Bottom of the lowest band, from local energies, in a tetragonal lattice with space group P4/nmm

A particle in the infinite continuum has H = −∇² + V, where

V = 0.05 C₁ + 0.05 C₂
C₁ = cos z
C₂ = sin x sin z + sin y sin z

The coordinates are the phases bᵢ·r of the cell's reciprocal basis, so ∇² = ∂x² + ∂y² + 0.25∂z², with energies in units of ħ²b₁²/2m. Reciprocal vectors G = (h, j, l) have integer entries, and |G|² = h² + j² + 0.25l². Bound the least energy E₀, which is measured from V's mean.

Bounds are rounded outwards (lower ones down, upper ones up). Percentages come from the printed numbers.

Term by term V ≥ −(0.05×1 + 0.05×2) = −0.15, and subdividing the cell proves V ≥ v = −0.112. To improve on E₀ ≥ −0.112, write H = (∇ + ∇S)†·(∇ + ∇S) + ε, with S real and periodic. Here ε = V + ∇²S − |∇S|² is the local energy of exp(−S). The first term is nonnegative and annihilates exp(−S), so min ε ≤ E₀ ≤ max ε (Barta).

Build S from C₁ and C₂. Each symmetrized wave C below has −∇²C = tC, so its coefficient in ∇Cᵢ·∇Cⱼ is that in CᵢCⱼ times (tᵢ + tⱼ − t)/2.

wave | t | size at most
C₁ | 0.25 | 1
C₂ | 1.25 | 2
C₃ = cos 2z | 1 | 1
C₄ = sin x sin y | 2 | 1
C₅ = sin x sin 2z + sin y sin 2z | 2 | 2
C₆ = sin x sin y cos 2z | 3 | 1
C₇ = cos 2x + cos 2y | 4 | 2
C₈ = cos 2x cos 2z + cos 2y cos 2z | 5 | 2

C₁² = 1/2 + (1/2) C₃, so |∇C₁|² = 1/8 − (1/8) C₃
C₁C₂ = (1/2) C₅, so ∇C₁·∇C₂ = −(1/8) C₅
C₂² = 1/2 − (1/2) C₃ + C₄ − C₆ − (1/4) C₇ + (1/4) C₈, so |∇C₂|² = 5/8 − (3/8) C₃ + (1/4) C₄ + (1/4) C₆ + (3/16) C₇ − (5/16) C₈

For S = s₁C₁ + s₂C₂, ε has mean −0.125 s₁² − 0.625 s₂², and its terms include C₁ times 0.05 − 0.25 s₁ and C₂ times 0.05 − 1.25 s₂.

The coefficients 0.2 and 0.04 would make ∇²S cancel V. Taking just that, S = 0.2 C₁ + 0.04 C₂ gives
ε = −0.006 + 0.0056 C₃ − 0.0004 C₄ + 0.002 C₅ − 0.0004 C₆ − 0.0003 C₇ + 0.0005 C₈.
The waves add up to at most 0.012000 in size, so E₀ ≥ −0.01800.

Tuned for the true minimum, S = 0.17 C₁ + 0.039 C₂ gives
ε = −0.004563125 + 0.0075 C₁ + 0.00125 C₂ + 0.004182875 C₃ − 0.00038025 C₄ + 0.0016575 C₅ − 0.00038025 C₆ − 0.0002851875 C₇ + 0.0004753125 C₈.
At (0, 0, π/2), ε ≈ −0.01027, and subdivision proves −0.01164 ≤ ε ≤ 0.0079 everywhere.

Since min ε is concave in S, it can be maximized numerically, and then proved by subdivision. The listed waves join S in order of their terms' sizes in the last ε above. The shortfall is measured from the upper end of −0.00589703 ≤ E₀ ≤ −0.00589702, which Ritz's method and a Schur complement give in 847 fully symmetric functions (the ground state is positive, so it has that symmetry).

waves in S | rounded coefficients of C₁, C₂ | E₀ ≥ | relative shortfall | time
C₁ and C₂ | 0.17, 0.039 | −0.01164 | 97% | 71 ms
+ C₃, C₅ | 0.20, 0.040 | −0.00770 | 31% | 68 ms
+ C₄, C₆, C₇, C₈ | 0.20, 0.040 | −0.00644 | 9.2% | 1.2 s
+ 8 more from the previous row's ε | 0.20, 0.040 | −0.005954 | 0.97% | 2.0 s
+ 16 more from the previous row's ε | 0.20, 0.040 | −0.00589762 | 0.010% | 1.0 s

Second-order perturbation theory gives −0.05²×(1/2)/0.25 − 0.05²×(1/2)/1.25 ≈ −0.006000, which is provably too low, by about 1.7% of |E₀|.

Scale V by λ, and compare the first row's bound and relative shortfall with those of the Schur complement on the 4 functions of least t, which lowers λV among the rest to a floor proved afresh for each λ. Barta's bounds use the unrounded coefficients.

λ | E₀ at most | floor of λV | rounded coefficients in S | Barta | Schur
1 | −0.00589702 | −0.112 | 0.17, 0.039 | −0.01164 (97%) | −0.00589757 (0.0093%)
4 | −0.07856 | −0.448 | 0.44, 0.14 | −0.1133 (44%) | −0.07893 (0.47%)
16 | −0.636 | −1.79 | 0.85, 0.45 | −0.798 (25%) | −0.744 (17%)

The Schur bound is the higher at each of these depths.